Ranking 4 shapes of H₆⁵⁺

Shape I: Sites 1–6 are fixed at (0,0,1), (0,1,0), (0,1,1), (0,2,1), (1,2,1) and (2,2,1), in units of 2.2.
Shape II: Sites 1–6 are fixed at (0,0,0), (0,1,0), (0,1,1), (0,2,1), (1,1,1) and (2,1,1), in units of 2.2.
Shape III: Sites 1–6 are fixed at (0,0,0), (0,1,0), (0,1,1), (1,0,0), (1,0,1) and (1,1,1), in units of 2.2.
Shape IV: Sites 1–6 are fixed at (0,0,1), (0,1,1), (0,2,1), (1,1,0), (1,1,1) and (2,1,1), in units of 2.2.
Each site holds a proton. An electron in ℝ³ has H = −½Δ − Σ Zᵢ/rᵢ in atomic units, Zᵢ being the 6 charges and rᵢ its distances to them. How do I, II, III and IV rank by the ground energy E, and by E + U with the nuclear repulsion U?

Bounds are rounded outwards (lower ones down, upper ones up). Differences and the percentage come from the printed bounds.

First, each one's point group, its repulsion, and the upper bound from an atomic orbital exp(−Zᵢrᵢ) on the best site:
I (C₁): U = 5/2.2 + 3/√9.68 + 1/√14.52 + 2/4.4 + 2/√24.2 + 1/√29.04 + 1/√38.72 is in [4.7067, 4.7068]. Site 3 feels the potential 3/2.2 + 1/3.11 + 1/4.92 ≈ 1.89, and gives E ≤ −2.33.
II (C₁): U = 5/2.2 + 4/√9.68 + 1/√14.52 + 1/4.4 + 3/√24.2 + 1/√29.04 is in [4.8434, 4.8435]. Site 3 feels the potential 3/2.2 + 1/3.11 + 1/4.4 ≈ 1.91, and gives E ≤ −2.35.
III (D₃d): U = 6/2.2 + 6/√9.68 + 3/√14.52 is in [5.4430, 5.4431]. Site 1 feels the potential 2/2.2 + 2/3.11 + 1/3.81 ≈ 1.81, and gives E ≤ −2.27.
IV (Cs): U = 5/2.2 + 4/√9.68 + 2/√14.52 + 2/4.4 + 2/√24.2 is in [4.9443, 4.9444]. Site 5 feels the potential 3/2.2 + 2/3.11 ≈ 2.01, and gives E ≤ −2.44.

By Lieb's monotonicity theorem, E can't fall if none of the 15 distances shrinks. No matching of equal nuclei does that for any two of I, II, III and IV.

Write E = −k²/2. Relative to −½Δ + k²/2, each k/rᵢ has the eigenvalue 1/n on the nth shell of Sturmians (hydrogen orbitals with exponent k) about its site. Raising these to 1/(N+1) past shell N can only strengthen the attraction, and dropping them only weaken it, so finite matrices enclose E (Birman–Schwinger). The table has these enclosures, and how many of the 6 pairs they order.
N | I | II | III | IV | by E | by E+U | time
2 | [−3.64, −1.45] | [−3.65, −1.50] | [−3.66, −1.63] | [−3.65, −1.51] | 0 | 0 | 0.2 s
4 | [−2.62, −2.15] | [−2.67, −2.25] | [−2.76, −2.53] | [−2.69, −2.33] | 0 | 3 | 0.2 s
6 | [−2.51, −2.39] | [−2.579, −2.495] | [−2.714, −2.674] | [−2.624, −2.568] | 4 | 4 | 0.5 s
8 | [−2.490, −2.457] | [−2.565, −2.538] | [−2.705, −2.687] | [−2.612, −2.590] | 6 | 6 | 2.5 s

With the best bounds above, the differences in E are IV − III in [0.075, 0.115], II − IV in [0.025, 0.074] and I − II in [0.048, 0.108]. So III < IV < II < I. The widest enclosure is 17% of the least difference between III and I, 0.197. The single orbitals wrongly put I below III, II below III and IV below III. The differences in E + U are II − I in [0.028, 0.089], IV − II in [0.026, 0.076] and III − IV in [0.383, 0.424]. So I < II < IV < III.